Coupled CH₃ and CD₃ tops in 1-bromo-2-methylpropene

In 1-bromo-2-methylpropene (SMILES CC(C)=CBr), top 1 is a CH₃ on C and top 2 a CD₃ on C, with top 1 nearer to the Br atom. Let φᵢ be top i's angle from the potential's minimum, right-handed about the bond that points out to it. With pᵢ = −i∂/∂φᵢ, yᵢ = 1 − cos 3φᵢ and sᵢ = sin 3φᵢ, the model on the torus is, in cm⁻¹,

H = 5.32p₁² + 2.87p₂² − 0.05p₁p₂ + 105y₁ + 418y₂ + 47y₁y₂ − 44s₁s₂.

The potential was fitted to MP2/def2-TZVP energies of relaxed structures (rms error 9 cm⁻¹), and the kinetic terms come from the moments of inertia; the rounded numbers define H. Each pᵢ is conserved modulo 3. Let E(σ₁,σ₂) be the lowest level with pᵢ ≡ σᵢ, and bound E(0,0), E(1,0), E(0,1), E(1,1) and E(1,−1) well enough to order them. All claims are about this model, not about experiment.

Bounds, including derived ones and the separated tops' levels, are rounded outwards (lower ones down, upper ones up), unless marked ≈. The percentage comes from the printed numbers.

First separate the tops, using −0.05p₁p₂ ≥ −0.025(p₁² + p₂²), 47y₁y₂ ≥ 0 and −44s₁s₂ ≥ −22(s₁² + s₂²). Then H ≥ h₁ + h₂, with h₁ = 5.295p₁² + 105y₁ − 22s₁² and h₂ = 2.845p₂² + 418y₂ − 22s₂². Plane waves with a bounded tail give their two lowest levels from below: h₁ has 39.245 and 119.173 for σ = 0, and 39.415 and 116.33 for σ = ±1; h₂ has 68.086 and 201.839 for σ = 0, and 68.086 and 201.839 for σ = ±1. The sum of the two tops' lowest levels bounds a sector's lowest level. The smaller sum with one top excited, β, bounds its next level.

sector | separable bound | β
(0,0) | 107.331 | 187.259
(1,0) | 107.501 | 184.416
(0,1) | 107.331 | 187.259
(1,1) | 107.501 | 184.416
(1,−1) | 107.501 | 184.416

Against the upper bound E(0,0) ≤ 119.261231 found below, this is 11.9 too low (10% of E(0,0), in 400 ms), whereas the product state closest to the last Ritz vector below gives E(0,0) ≤ 119.64, 0.38 higher. Switching on one coupling at a time (uncertified), −0.05p₁p₂ moves the level by −0.00053 and leaves a slack of 0.41; 47y₁y₂ moves the level by 0.98 and leaves a slack of 0.98; −44s₁s₂ moves the level by −0.42 and leaves a slack of 11.

In waves with pᵢ = σᵢ + 3kᵢ, the diagonal is the kinetic energy plus 570, and the elements for a step in (p₁, p₂) are −76 for ±(3, 0), −232.5 for ±(0, 3), 22.75 for ±(3, 3) and 0.75 for ±(3, −3). Keep |kᵢ| ≤ M. The Ritz vector's mean and variance, evaluated exactly, go into Temple's inequality with β. In the table it first beats the separable bound at M = 4, where it is 119.364 − 92.567/(187.259 − 119.364) ≈ 118.00 for E(0,0). Differences between sectors are taken before the levels' bounds are rounded.

M | E(0,0) | E(1,0) − E(0,0) | E(0,1) − E(0,0) | E(1,1) − E(1,−1) | time
1 | no bound | no bound | no bound | no bound | –
2 | [35, 132] | [−102, 96] | [−101, 98] | [−110, 110] | 20 ms
3 | [106, 121] | [−15, 15] | [−17, 15] | [−18, 18] | 40 ms
4 | [118.0, 119.4] | [−1.3, 1.5] | [−1.9, 1.5] | [−2.0, 2.0] | 60 ms
5 | [119.193, 119.266] | [0.05, 0.20] | [−0.12, 0.08] | [−0.12, 0.12] | 200 ms
6 | [119.2591, 119.2614] | [0.1240, 0.1285] | [−0.0039, 0.0023] | [−0.0042, 0.0042] | 100 ms
7 | [119.261192, 119.261232] | [0.12624, 0.12633] | [−9×10⁻⁵, 5×10⁻⁵] | [−9×10⁻⁵, 9×10⁻⁵] | 200 ms
8 | [119.261230, 119.261231] | [0.12628, 0.12629] | [−10×10⁻⁷, 7×10⁻⁷] | [−1.2×10⁻⁶, 1.2×10⁻⁶] | 300 ms
9 | [119.261230, 119.261231] | [0.12628, 0.12629] | [1.58×10⁻⁷, 1.73×10⁻⁷] | [−1.1×10⁻⁸, 1.1×10⁻⁸] | 300 ms
10 | [119.261230, 119.261231] | [0.12628, 0.12629] | [1.6819×10⁻⁷, 1.6829×10⁻⁷] | [−2.0×10⁻¹⁰, −0.6×10⁻¹⁰] | 400 ms
11 | [119.261230, 119.261231] | [0.12628, 0.12629] | [1.6825×10⁻⁷, 1.6826×10⁻⁷] | [−1.3357×10⁻¹⁰, −1.3300×10⁻¹⁰] | 600 ms
12 | [119.261230, 119.261231] | [0.12628, 0.12629] | [1.6825×10⁻⁷, 1.6826×10⁻⁷] | [−1.3329×10⁻¹⁰, −1.3328×10⁻¹⁰] | 700 ms

The sign of E(1,0) − E(0,0) is fixed at M = 5, the sign of E(0,1) − E(0,0) is fixed at M = 9 and the sign of E(1,1) − E(1,−1) is fixed at M = 10. The last row's bounds also put E(1,0) − E(0,1) in [0.12628, 0.12629] and E(1,1) − E(1,0) in [1.6866×10⁻⁷, 1.6867×10⁻⁷], so the order in 1-bromo-2-methylpropene is E(0,0) < E(0,1) < E(1,0) < E(1,1) < E(1,−1). The splitting E(1,0) − E(0,0) is 3.7857 to 3.7861 GHz. For independent tops the splittings would add; here the mean of E(1,±1) departs from that by an amount in [4.75×10⁻¹⁰, 4.76×10⁻¹⁰]. Alone, and uncertified, −0.05p₁p₂ would make E(1,1) − E(1,−1) equal to −7.2×10⁻¹¹, and −44s₁s₂ to 5.6×10⁻¹².

Gaps and ratios use the printed bounds unless stated. Intermediate decimals and uncertified values are each rounded from full precision. The conclusions use the row M = 12.